A donor with mass ratio 0.25 in a magnetic field of 3: bounding the mean inverse radius from both sides by a moment bootstrap

An electron moves at distance r from a charge 1 fixed at the origin, and at distance ρ from the z axis. Its mass is 0.25 along z and 1 across, so throughout, the z terms of ∇² and of products of gradients are divided by 0.25. A magnetic field of strength 3 is parallel to z. In the symmetric gauge, and with spin left out, it adds 3²/8 times the squared distance from the axis. E is the lowest level with angular momentum 0 about the z axis. In the crystal's effective atomic units
  H = −∇²/2 + V, with V = 9ρ²/8 − 1/r.
Take it as known from a trial state that E ≤ 0.72433. The trial state's other means are not bounds, however. The task is to bound the mean inverse radius in the exact state, without a basis set.

The configurations are 0 ≤ ρ ≤ r. The lowest state is unique and has no nodes, so it is a function of r and ρ. With Δ = ∇²,
  |∇r|² = 4 − 3ρ²/r², |∇ρ|² = 1, ∇r·∇ρ = ρ/r, Δr = 2/r + 3ρ²/r³, Δρ = 1/ρ.
The quantity to bound is the mean of O = 1/r. In the trial state, which comes from a large variational calculation, this mean is about 1.08 (computed).

Let ψ be the lowest state, ⟨X⟩ the mean of X with weight |ψ|², and g = ∇ ln ψ. For any function f, ⟨f(H − E)⟩ = 0, which after integrating by parts reads
  ⟨f|g|²/2 + f(V − E) − Δf/4⟩ = 0.
For any vector field Y, integrating by parts gives
  ⟨Y·g + div Y/2⟩ = 0,
where div(h∇v) = ∇h·∇v + hΔv. Here Y and ∇f must stay bounded near the charges, have no jumps, and grow at most like a power, so that no boundary term is left. The bootstrap keeps a few of these identities, forgets that they come from a wave function, and allows any probability distribution of the configuration and of g that satisfies them. The bound is the most extreme mean of any allowed distribution. An identity that this distribution already satisfies can't improve it alone. One that it violates may not either, if other distributions tie with it. To prove a bound, add the identities with multipliers, so that f and Y become sums, and κ multiplies the virial theorem, ⟨|g|²/2 − V′/2⟩ = 0, where V′ is the derivative of V with respect to a dilation, which multiplies each term by its degree in length. Completing the square in g gives
  ⟨f(V − E) − κV′/2 − Δf/4 + div Y/2 − |Y|²/(2(f + κ))⟩ ≤ 0, provided that f ≥ 0 and f + κ ≥ 0.
As f ≥ 0, this stays true with E raised to 0.72433. Call the function in these brackets U. Then if O + U ≥ C everywhere, ⟨O⟩ ≥ C, and if O − U ≤ C everywhere, ⟨O⟩ ≤ C. “Proved” means that this was verified rigorously for all configurations by Bernstein subdivision. Proved bounds are rounded outwards. Limits are for ε → 0⁺, and a vanishing probability can still add to a mean that is large there. The distributions are rounded, so they meet even the kept identities only to within about 3% of their terms.

Each round scans a list of 17 simple identities for single additions, taking each f with its matching Y. It also looks for groups, by adding all the identities up to some degree and, if they gain, dropping the least useful in turn. It sets aside additions that gain too little, are numerically doubtful, or would bring more than 6 new identities or 14 in all. Of the rest it keeps the one with the largest estimate of ln(old gap/new gap)/(n + 1), even if another has a better bound. Here n is the number of identities added, and the gap is to the trial state's mean of O. Any other additions shown are picked afterwards, and only if their bounds are worse and don't nearly tie. The tests on the distributions also come afterwards, and play no part in the choice.

First the lower bound. Start with (1) and (2):
  (1) f = 1: ⟨|g|²⟩/2 + 9⟨ρ²⟩/8 − ⟨1/r⟩ − E = 0.
  (2) Y = ∇r: ⟨∇r·g⟩ + ⟨1/r⟩ + 3⟨ρ²/r³⟩/2 = 0.
These alone give nothing beyond the range of O itself (computed).

Round 1. Some of the candidate identities:
  (3) The virial theorem, from ⟨[H, G]⟩ = 0 for the generator G of dilations: ⟨|g|²⟩/2 − ⟨1/r⟩/2 − 9⟨ρ²⟩/8 = 0.
  (4) f = r: ⟨r|g|²⟩/2 − ⟨1/r⟩/2 − 3⟨ρ²/r³⟩/4 − 1 + 9⟨rρ²⟩/8 − E⟨r⟩ = 0.
  (5) Y = r∇r: ⟨r∇r·g⟩ + 3 = 0.
  (6) Y = ρ∇ρ: ⟨ρ∇ρ·g⟩ + 1 = 0.
Adding identities to those kept so far would give (computed):
  (3): no gain (meaning under about 1% of what is left to gain)
  (4) and (5): no gain
  (6): ⟨O⟩ ≥ 0.80
Keep (6). With f = 1.17 and Y = 0.17∇r + 1.7ρ∇ρ, ⟨O⟩ ≥ 0.79 is proved.
The allowed distribution with the smallest ⟨O⟩ is about this one (computed), which no wave function has:
  probability 0.84 at r = 2, ρ = 0 (along the axis), with g = −0.145∇r
  probability 0.16 at r = 2, ρ = 2 (perpendicular to the axis), with g = −0.15∇r − 2.91∇ρ
  probability 0.3ε at r = ε, ρ = 0 (at the origin, along the axis), with g = −0.145∇r

Round 2. Some of the candidate identities, tested on this distribution with E = 0.72433:
  (4) as above.
    Here the left side is 1.57 − 0.40 − 0.06 − 1.00 + 1.44 − 1.45 ≈ 0.10.
  (5) as above.
    Here the left side is −1.95 + 3.00 ≈ 1.05.
  (7) f = r²: ⟨r²|g|²⟩/2 − 3 − ⟨r⟩ + 9⟨r²ρ²⟩/8 − E⟨r²⟩ = 0.
    Here the left side is 3.14 − 3.00 − 2.00 + 2.88 − 2.90 ≈ −1.88.
  (8) Y = r²∇r: ⟨r²∇r·g⟩ + 5⟨r⟩ − 3⟨ρ²/r⟩/2 = 0.
    Here the left side is −3.9 + 10.0 − 0.5 ≈ 5.6.
  (3) as above.
    Here the left side is 0.784 − 0.400 − 0.720 ≈ −0.336.
  (9) Y = ρ²∇r: ⟨ρ²∇r·g⟩ + 2⟨ρ²/r⟩ + 3⟨ρ⁴/r³⟩/2 = 0.
    Here the left side is −1.96 + 0.64 + 0.48 ≈ −0.84.
  (10) Y = rρ∇ρ: ⟨rρ∇ρ·g⟩ + ⟨r⟩ + ⟨ρ²/r⟩/2 = 0.
    Here the left side is −1.96 + 2.00 + 0.16 ≈ 0.20.
Adding identities to those kept so far would give (computed):
  (4) and (5): no gain
  (7) and (8): no gain
  (3): ⟨O⟩ ≥ 0.855
  (4), (5), (9) and (10): ⟨O⟩ ≥ 1.046
Keep (4), (5), (9) and (10). Leaving one of them out would give, for example (computed):
  (4), (5) and (9) alone: no gain
  (4), (5) and (10) alone: ⟨O⟩ ≥ 1.029
With f = 0.899 + 0.587r and Y = (0.254 + 0.357r − 0.06ρ²)∇r + (1.22ρ + 0.86rρ)∇ρ, ⟨O⟩ ≥ 1.044 is proved.
The allowed distribution with the smallest ⟨O⟩ is about this one (computed), which no wave function has:
  probability 0.503 at r = 1.18, ρ = 0 (along the axis), with g = −0.424∇r
  probability 0.25 at r = 1.23, ρ = 1.23 (perpendicular to the axis), with g = −0.37∇r − 1.73∇ρ
  probability 0.22 at r = 2.62, ρ = 0.99 (at 22° to the axis), with g = −0.464∇r − 1.41∇ρ
  probability 0.027 at r = 0.08, ρ = 0.08 (perpendicular to the axis), with g = −0.298∇r − 0.109∇ρ
  probability 0.034ε at r = 1/ε, ρ = 0 (far away, along the axis), with g = −0.608∇r

Round 3. Some of the candidate identities, tested on this distribution with E = 0.72433:
  (11) f = ρ²: ⟨ρ²|g|²⟩/2 − 1 − ⟨ρ²/r⟩ + 9⟨ρ⁴⟩/8 − E⟨ρ²⟩ = 0.
    Here the left side is 1.18 − 1.00 − 0.39 + 0.88 − 0.43 ≈ 0.24.
  (7) as above.
    Here the left side tends to +∞.
  (8) as above.
    Here the left side tends to −∞.
  (12) Y = ρ³∇ρ: ⟨ρ³∇ρ·g⟩ + 2⟨ρ²⟩ = 0.
    Here the left side is −1.32 + 1.19 ≈ −0.13.
  (13) Y = rρ²∇r: ⟨rρ²∇r·g⟩ + 4⟨ρ²⟩ = 0.
    Here the left side is −2.21 + 2.38 ≈ 0.17.
  (14) Y = r²ρ∇ρ: ⟨r²ρ∇ρ·g⟩ + ⟨r²⟩ + ⟨ρ²⟩ = 0.
    Here the left side tends to +∞.
  (3) as above.
    Here the left side is 1.09 − 0.53 − 0.67 ≈ −0.11.
Adding identities to those kept so far would give (computed):
  (11): no gain
  (7), (8), (11), (12), (13) and (14): ⟨O⟩ ≥ 1.065
  (3): ⟨O⟩ ≥ 1.053
  (7) and (8): no gain
Keep (7), (8), (11), (12), (13) and (14). Leaving one of them out would give, for example (computed):
  (7), (8), (11), (12) and (13) alone: ⟨O⟩ ≥ 1.054
  (7), (8), (11), (12) and (14) alone: ⟨O⟩ ≥ 1.062
With f = 0.9285 + 0.5325r + 0.0626r² + 0.191ρ² and Y = (0.2397 + 0.37r + 0.036r² + 0.003ρ² + 0.03rρ²)∇r + (1.525ρ + 0.74rρ + 0.09r²ρ + 0.26ρ³)∇ρ, ⟨O⟩ ≥ 1.0648 is proved.

Round 4. Some of the candidate identities:
  (15) f = rρ²: ⟨rρ²|g|²⟩/2 − ⟨r⟩ − 3⟨ρ²/r⟩/2 − 3⟨ρ⁴/r³⟩/4 − ⟨ρ²⟩ + 9⟨rρ⁴⟩/8 − E⟨rρ²⟩ = 0.
Adding identities to those kept so far would give (computed):
  (3): ⟨O⟩ ≥ 1.0669
  (15): ⟨O⟩ ≥ 1.0661
Keep (3). With f = 0.8214 + 0.6428r + 0.061r² + 0.4095ρ², Y = (0.2903 + 0.4304r + 0.032r² + 0.02ρ² + 0.065rρ²)∇r + (1.636ρ + 0.91rρ + 0.08r²ρ + 0.56ρ³)∇ρ and κ = 0.2, ⟨O⟩ ≥ 1.0665 is proved.

Now the upper bound. Start with (1) and (2).
With f = 1 and Y = 2∇r, ⟨O⟩ ≤ 8.8 is proved.

Round 1. Adding identities to those kept so far would give (computed):
  (6): ⟨O⟩ ≤ 7.4
  (3): ⟨O⟩ ≤ 6.4
Keep (3). With f = 0.6, Y = 1.9∇r and κ = 0.6, ⟨O⟩ ≤ 6.5 is proved.
The allowed distribution with the largest ⟨O⟩ is about this one (computed), which no wave function has:
  probability 0.56 at r = 2, ρ = 0 (along the axis), with g = −1.58∇r
  probability 0.44 at r = 1/ε + 2, ρ = 2 (far away, along the axis), with g = −1.58∇r
  probability 6.2ε at r = ε, ρ = 0 (at the origin, along the axis), with g = −1.58∇r

Round 2. Some of the candidate identities, tested on this distribution with E = 0.72433:
  (15) as above.
    Here the left side tends to +∞.
  (13) as above.
    Here the left side tends to −∞.
  (6) as above.
    Here the left side is 0 + 1.00 ≈ 1.00.
  (4) as above.
    Here the left side tends to +∞.
  (5) as above.
    Here the left side tends to −∞.
  (11) as above.
    Here the left side is 8.79 − 1.00 + 0 + 7.92 − 1.27 ≈ 14.44.
  (7) as above.
    Here the left side tends to +∞.
  (8) as above.
    Here the left side tends to −∞.
  (9) as above.
    Here the left side is −11.1 + 0 + 0 ≈ −11.1.
Adding identities to those kept so far would give (computed):
  (13) and (15): no gain
  (6): ⟨O⟩ ≤ 6.2
  (4) and (5): no gain
  (7) and (8): no gain
  (9) and (11): ⟨O⟩ ≤ 4.4
Keep (9) and (11). Leaving one of them out would give, for example (computed):
  (11) alone: ⟨O⟩ ≤ 4.8
With f = 0.3ρ², Y = (1.75 − 0.3ρ²)∇r and κ = 1.5, ⟨O⟩ ≤ 4.4 is proved.

Round 3. Adding identities to those kept so far would give (computed):
  (4) and (5): no gain
  (6): ⟨O⟩ ≤ 3.1
Keep (6). With f = 0.7ρ², Y = (1.53 − 0.4ρ²)∇r + 2ρ∇ρ and κ = 1.06, ⟨O⟩ ≤ 3.2 is proved.
One more round was tried, but did not end in a better proved bound.

Together, 1.0665 ≤ ⟨O⟩ ≤ 3.2.